Spectral gap of a quantum graph with eleven vertices and 19 wires

The wires are AI, BH, FI, IJ of length 1; AC, BJ, DG, DK, FJ, GH of length 2; BE, CF of length 3; AB, AE, CD, EG, EJ, FG, FH of length 4. The Hamiltonian is −d²/dx², with ψ continuous and outgoing slopes that add up to zero at each vertex, so λ₁ = 0. Bound the gap λ₂. Then enclose the next levels.

Bounds are rounded outwards (lower ones down, upper ones up). Percentages and ratios come from the printed bounds.

Cutting DK disconnects the graph, so rearrangement compares it only with an interval of the same length 50 (Nicaise): λ₂ ≥ π²/2500 ≥ 0.00394.

From above, take ψ linear on each wire, with A = −2, B = −3, C = 2, D = 9, E = −3, F = −1, G = 3, H = −1, I = −2, J = −3, K = 12.

wire | ℓ | ∫ψ′² | ∫ψ | ∫ψ²
AB | 4 | 1/4 | −10 | 76/3
AC | 2 | 8 | 0 | 8/3
AE | 4 | 1/4 | −10 | 76/3
AI | 1 | 0 | −2 | 4
BE | 3 | 0 | −9 | 27
BH | 1 | 4 | −2 | 13/3
BJ | 2 | 0 | −6 | 18
CD | 4 | 49/4 | 22 | 412/3
CF | 3 | 3 | 3/2 | 3
DG | 2 | 18 | 12 | 78
DK | 2 | 9/2 | 21 | 222
EG | 4 | 9 | 0 | 12
EJ | 4 | 0 | −12 | 36
FG | 4 | 4 | 4 | 28/3
FH | 4 | 0 | −4 | 4
FI | 1 | 1 | −3/2 | 7/3
FJ | 2 | 2 | −4 | 26/3
GH | 2 | 8 | 2 | 14/3
IJ | 1 | 1 | −5/2 | 19/3
all | 50 | 301/4 | −1/2 | 1891/3

With its mean removed, λ₂ ≤ (301/4)/(1891/3 − (−1/2)²/50) = 45150/378197 ≤ 0.1194.

On all such functions, ∫ψ′² − 0.117∫ψ² has the diagonal (1.571, 1.693, 0.7323, 0.938, 0.4983, 1.787, 1.032, 1.477, 2.883, 1.899, 0.422) and the off-diagonals −1.0195 for ℓ = 1, −0.539 for ℓ = 2, −0.3918 for ℓ = 3 and −0.328 for ℓ = 4. Of its pivots 1.57, 1.62, 0.540, 0.739, 0.250, 1.36, −0.348, 5.47, 2.44, 2.32, 0.0056, one is negative, so these functions' gap exceeds 0.117. The rest of a general ψ vanishes at the vertices, adds its energy without a cross term, and costs at least π²/16. By Cauchy–Schwarz, 1/λ₂ ≤ 1/0.117 + 16/π², so λ₂ ≥ 0.09834. Dividing the wires into equal elements, the same two arguments give:

length | nodes | lower | upper | width/upper | time
1 | 42 | 0.1085 | 0.1098 | 1.2% | 5 ms
1/2 | 92 | 0.10873 | 0.10904 | 0.28% | 9 ms
1/4 | 192 | 0.108777 | 0.108853 | 0.070% | 40 ms
1/8 | 392 | 0.108787 | 0.108807 | 0.018% | 0.2 s

On a wire of length ℓ, a solution of energy k² is fixed by its end values, which allows an exact count. The number of levels below k² is Σ⌊kℓ/π⌋ plus the number of negative Gaussian pivots of the vertex matrix with diagonal Σ cot kℓ and off-diagonals −1/sin kℓ.

Here every kℓ is below π, so only the pivots count.

k | pivots, A to K | count
0.32983 | 4.72, 4.90, 1.61, 2.18, 0.618, 3.90, −2.28, 10.8, 7.22, 6.77, 4.7×10⁻⁵ | 1
0.32984 | 4.72, 4.90, 1.61, 2.17, 0.618, 3.90, −2.29, 10.8, 7.22, 6.77, −6.5×10⁻⁵ | 2

The count alone gives 0.1087878 ≤ λ₂ ≤ 0.1087945, and its lower bound is 28 times the first one.

The same count encloses the next levels, here beside Friedlander's lower bound (nπ/100)² and the levels ((n − 1)π/50)² of an interval, which are no bound in general.

n | Friedlander | interval | lower | upper
3 | 0.00888 | 0.0158 | 0.1812 | 0.1813
4 | 0.0157 | 0.0355 | 0.2192 | 0.2193
5 | 0.0246 | 0.0632 | 0.3117 | 0.3118
6 | 0.0355 | 0.0987 | 0.3598 | 0.3599
7 | 0.0483 | 0.142 | 0.4329 | 0.4330
8 | 0.0631 | 0.193 | 0.4868 | 0.4869
9 | 0.0799 | 0.253 | 0.6560 | 0.6561
10 | 0.0986 | 0.320 | 0.6713 | 0.6714
11 | 0.119 | 0.395 | 0.8010 | 0.8012
12 | 0.142 | 0.478 | 0.8192 | 0.8193